Electrons at fillings 1/5, 2/5 and 5/7 of graphene's N = 2 Landau level, near a weaker dielectric

Spin-polarized electrons on the infinite plane are confined to graphene's N = 2 Landau level, with ν particles per flux quantum. Lengths are in magnetic lengths ℓ, and energies in e²/ℓ. A half-space with 0.25 times the host's permittivity begins at distance 1, which gives each unit charge an image 0.6. The pair potential is v(r) = 1/r + 0.6/√(r² + 4), with transform v̂(k) = 2π(1 + 0.6 exp(−2k))/k. The level's form factor is F = 1 − (3/4)x + (1/16)x², with x = k². We bound ε, the least interaction energy per particle less the uniform mean field, in this projected model.

Bounds are rounded outwards: lower ones and their terms down, and upper ones (the trial states' energies) up. Gaps and percentages come from the printed numbers.

The guiding centres Rⱼ have a structure factor s = ⟨|Σⱼ exp(ik·Rⱼ)|²⟩/N ≥ 0, averaged over angles and without the mean density's peak. Write x = k² and [f] = ∫s f exp(−x/2) dx. A particle has on average aₘ = 2ν − 2(−1)ᵐ + [Lₘ] ≥ 0 partners of relative angular momentum m, with Laguerre's Lₘ(x). The statistics make aₘ = 0 for even m. Pairs of holes can't be negative in number either, so aₘ ≥ 8 − 4/ν for odd m. With U = (1 − (3/4)x + (1/16)x²)² v̂/(4π), ε = ε₀ + [U]/2, where ε₀ = −½∫U exp(−x/2) dx = −0.45146, rounded down. Since s ≥ 0, any W ≤ U has [W] ≤ [U]. A certificate is a W whose moment the constraints bound from below. Interval arithmetic proves each inequality for all x > 0.

Those are the pair constraints. For three-fermion operators O, ⟨O†O + OO†⟩ ≥ 0 gives matrix conditions on the same unknowns. T2 is for a pair with odd m and a hole with angular momentum j about it, up to some m + j. Its diagonal is aₘ/4 + [ψ] ≥ 1, where ψ = 2(i!/(i + l)!) xˡ Lᵢ⁽ˡ⁾(x)² exp(−x/2), i = min(m, j) and l = |m − j|. T1 is for three particles, up to some total angular momentum, and starts with 3a₁ + a₃ ≥ 16 − 16/(3ν).

ν = 1/5.
W = 0.114L₀ + 0.0282L₁ + 0.0644L₂ + 0.0529L₃ + 0.0272L₄ + 0.0056L₅ = 0.2923 − 0.4525x + 0.4423x²/2 − 0.2177x³/6 + 0.0552x⁴/24 − 0.0056x⁵/120 ≤ U

x | 0.5 | 1 | 1.5 | 2 | 4 | 5.7 | 10 | 13.8
U | 0.3325 | 0.0528 | 0.0001 | 0.0229 | 0.2527 | 0.3259 | 0.0099 | 0.8772
W | 0.1169 | 0.0269 | −0.00003 | 0.0169 | 0.2396 | 0.3259 | −0.0677 | 0.8672

So [W] = 0.2378 − 0.5846ν + 0.0282a₁ + 0.0529a₃ + 0.0056a₅, and ε ≥ −0.45146 + 0.06044 = −0.39102.

ν = 2/5.
W = 0.0673L₀ + 0.0435L₂ + 0.0378L₃ + 0.019L₄ + 0.0022L₅ = 0.1698 − 0.2874x + 0.2929x²/2 − 0.1358x³/6 + 0.03x⁴/24 − 0.0022x⁵/120 ≤ U

x | 0.5 | 1 | 1.7 | 4 | 7.6 | 10 | 17.9
U | 0.3325 | 0.0528 | 0.0036 | 0.2527 | 0.2160 | 0.0099 | 6.828
W | 0.0600 | 0.0074 | 0.0034 | 0.2161 | 0.2144 | −0.0259 | 6.777

So [W] = 0.1796 − 0.3396ν + 0.0378a₃ + 0.0022a₅, and ε ≥ −0.45146 + 0.02188 = −0.42958.

ν = 5/7.
W = 0.0719L₀ + 0.0464L₂ + 0.0415L₃ + 0.0215L₄ + 0.0032L₅ = 0.1845 − 0.3193x + 0.3319x²/2 − 0.1595x³/6 + 0.0375x⁴/24 − 0.0032x⁵/120 ≤ U

x | 0.5 | 1 | 1.8 | 4 | 6.6 | 10 | 15.4
U | 0.3325 | 0.0528 | 0.0084 | 0.2527 | 0.2943 | 0.0099 | 2.326
W | 0.0631 | 0.0061 | 0.0083 | 0.2339 | 0.2941 | −0.0385 | 2.319

So [W] ≥ 0.03390 + 0.0415(a₃ − 12/5) + 0.0032(a₅ − 12/5), and ε ≥ −0.45146 + 0.01695 = −0.43451.

Upper bounds come from Hartree–Fock states. Uniform occupation gives νε₀, and each density wave adds its direct energy less its exchange.

State | ν = 1/5 | ν = 2/5 | ν = 5/7
uniform occupation | −0.0902 | −0.1805 | −0.3224
stripes | −0.3170 (period 5.7) | −0.3719 (period 5.6) | −0.4089 (period 5.5)
triangular Wigner crystal | −0.3589 | −0.3557 | −0.4145 (of holes)
triangular crystal of 2-particle bubbles | −0.3191 | −0.3837 | −0.4175 (of holes)
triangular crystal of 3-particle bubbles | −0.2353 | −0.3728 | −0.3989 (of holes)
triangular crystal of 4-particle bubbles | – | −0.3467 | −0.3755 (of holes)

Optimized lower bounds follow, first from the pair constraints up to a given m, and last with one group of them left out.

Constraints | ν = 1/5 | ν = 2/5 | ν = 5/7 | Time
s ≥ 0 alone | −0.4515 | −0.4515 | −0.4515 | –
m ≤ 1 | −0.4515 | −0.4515 | −0.4515 | 0.08 s
m ≤ 3 | −0.4282 | −0.4452 | −0.4454 | 0.2 s
m ≤ 5 | −0.3910 | −0.4294 | −0.4345 | 0.2 s
m ≤ 7 | −0.3882 | −0.4280 | −0.4345 | 0.2 s
m ≤ 11 | −0.3881 | −0.4278 | −0.4344 | 0.1 s
m ≤ 15 | −0.3877 | −0.4274 | −0.4343 | 0.3 s
m ≤ 19 | −0.3874 | −0.4272 | −0.4342 | 0.3 s
pairs and T1 to 15 | −0.3874 | −0.4251 | −0.4342 | 0.5 s
pairs and T2 to 4 | −0.3874 | −0.4271 | −0.4342 | 0.3 s
pairs and T2 to 10 | −0.3867 | −0.4194 | −0.4329 | 0.9 s
pairs and T1 to 15 and T2 to 16 | −0.3841 | −0.4158 | −0.4308 | 3.1 s
m ≤ 19 without the statistics' zeros | −0.3877 | −0.4292 | −0.4344 | –
m ≤ 19 without aₘ ≥ 0 | −0.4492 | −0.4498 | −0.4342 | –
m ≤ 19 without hole pairs | – | – | −0.4507 | –

With gaps relative to the best trial state's gain over uniform occupation:
At ν = 1/5, −0.3841 ≤ ε ≤ −0.3589 (9.4%); T1 and T2 close 12% of the gap that pairs leave.
At ν = 2/5, −0.4158 ≤ ε ≤ −0.3837 (16%); T1 and T2 close 26% of the gap that pairs leave.
At ν = 5/7, −0.4308 ≤ ε ≤ −0.4175 (14%); T1 and T2 close 20% of the gap that pairs leave.

The first amplitudes at the relaxations' optima are uncertified, and 0 means under 0.0005.

m | 1 | 3 | 5 | 7
pseudopotential Vₘ | 0.565 | 0.486 | 0.365 | 0.305
ν = 1/5: aₘ with pair constraints | 0 | 0 | 0 | 0.83
with T1 and T2 | 0 | 0 | 0.30 | 1.24
in the best trial state | 0.01 | 0.17 | 0.71 | 1.39
ν = 2/5: aₘ with pair constraints | 1.23 | 0 | 1.17 | 5.10
with T1 and T2 | 1.24 | 0.10 | 2.51 | 1.42
in the best trial state | 1.14 | 0.86 | 1.68 | 2.07
ν = 5/7: aₘ with pair constraints | 2.57 | 2.40 | 2.40 | 4.62
with T1 and T2 | 2.61 | 2.40 | 2.91 | 2.96
in the best trial state | 2.80 | 2.46 | 2.64 | 2.87